One electron on the bare nuclei of C₃H₄N₂S (SMILES Sc1ncc[nH]1)

The 10 nuclei of C₃H₄N₂S are fixed by this idealized Z-matrix, in bohr and degrees:
S1
C2 S1 3.25
N3 C2 2.45 S1 127
C4 N3 2.6 C2 105 S1 180
C5 C4 2.6 N3 111 C2 0
N6 C5 2.6 C4 105 N3 0
H7 S1 2.55 C2 96 N3 0
H8 C4 2.05 N3 121 C2 180
H9 C5 2.05 C4 133 N3 180
H10 N6 1.9 C2 125 S1 0
One nonrelativistic electron in ℝ³ has H = −½Δ − Σ Zᵢ/rᵢ in atomic units. We enclose the deepest levels of this ion, C₃H₄N₂S⁵¹⁺.

Bounds are rounded outwards (lower ones down, upper ones up). Percentages come from the printed numbers.

Near a nucleus Z, the other 9 attract by Φ + U₁ + U₂ + …, where the multipole Uₗ has the angular mean square (Mₗrˡ)²/(2l+1), so M₁ is the field. Its 1s level should be near e = −Z²/2 − Φ. Distances are shown rounded, but all sums use them unrounded.
S1: Φ = 6/3.25 + 7/5.11 + 6/7.20 + 6/7.27 + 7/5.09 + 1/2.55 + 1/9.05 + 1/9.09 + 1/5.48 ≈ 7.044, so e ≈ −135.044. The fields, 0.57 from C2, 0.27 from N6, 0.27 from N3, 0.15 from H7 and 5 more, combine to M₁ = 1.32; M₂ = 0.268 and M₃ = 0.076.

Cutting space into disjoint balls and their exterior, with Neumann conditions, lowers every level. For a nucleus alone in a ball of radius d, the slopes of hydrogen's regular s and p solutions at Zd give floors, in units of Z²: S (d = 0.9) has its first two levels above −0.501×256 and −0.127×256; N (d = 0.7) has no level under −0.508×49; C (d = 0.7) has no level under −0.522×36; H (d = 0.5) has no level under −3.056. In S1's ball the others attract by at most Σ Z/(distance − 0.9) ≈ 6/2.35 + 7/4.21 + 6/6.30 + 6/6.37 + 7/4.19 + 1/1.65 + 1/8.15 + 1/8.19 + 1/4.58, which rounds up to 8.9. The exterior's potential is harmonic, so it is lowest on some ball's surface. For each ball, here are that attraction, the floors under its first two levels, and the floor under the potential on its surface.
ball | others | first | second | surface
S1 | 8.9 | −137.2 | −41.5 | −26.7
C2 | 18.5 | −37.3 | – | −27.1
N3 | 14.8 | −39.7 | – | −24.8
C4 | 14.6 | −33.4 | – | −23.2
C5 | 14.5 | −33.3 | – | −23.1
N6 | 15.2 | −40.1 | – | −25.2
H10 (the worst H) | 14.5 | −17.6 | – | −16.5
So at most one level lies under ρ = −41.5, set by S1's second level, and the ground energy is at least −137.2, against −1352 for the united atom. The balls tried give no ρ a full hartree above the 1s levels of C and N, so those aren't enclosed.

With that count, Temple's lower bound lies about σ²/(−41.5 − e) under the energy of a trial function with variance σ². A plain 1s has σ² ≈ M₁²/Z² + 9M₂²/2Z⁴ + 45M₃²/Z⁶. The factor 1 + Σ Uₗ(1/(lZ²) + r/((l+1)Z)), over l ≤ L, cancels those multipoles and gains about 9M₁²/4Z⁴ + 15M₂²/2Z⁶ + 525M₃²/8Z⁸.
S1: σ² ≈ 1.32²/256 + 0.268²/14564 + 0.076²/372827 ≈ 0.0068, and with every remainder bounded it is at most 0.0068, costing 0.0068/93.5 = 7.3×10⁻⁵. Polarizing gains 6.0×10⁻⁵ + 3.2×10⁻⁸ + 8.8×10⁻¹¹, and leaves σ² ≤ 5.5×10⁻⁶, 4.3×10⁻⁸, 2.6×10⁻⁸ for L = 1, 2, 3.

Temple's and Ritz's bounds take 0.1 s of interval arithmetic. The table has the level's enclosure without polarization, its widths before rounding as L grows, and the best enclosure.
level | near | L=0 | widths at L=1, 2, 3 | best | width/Φ
1 | S1 | [−135.043856, −135.043782] | 6×10⁻⁸, 4×10⁻¹⁰, 2×10⁻¹⁰ | [−135.043842189, −135.043842188] | 1×10⁻⁸%

To more digits S1's e is in [−135.0437826, −135.0437825], so level 1 lies between 5.95×10⁻⁵ and 5.97×10⁻⁵ below it. The balls' −137.2 was 1.6% too low.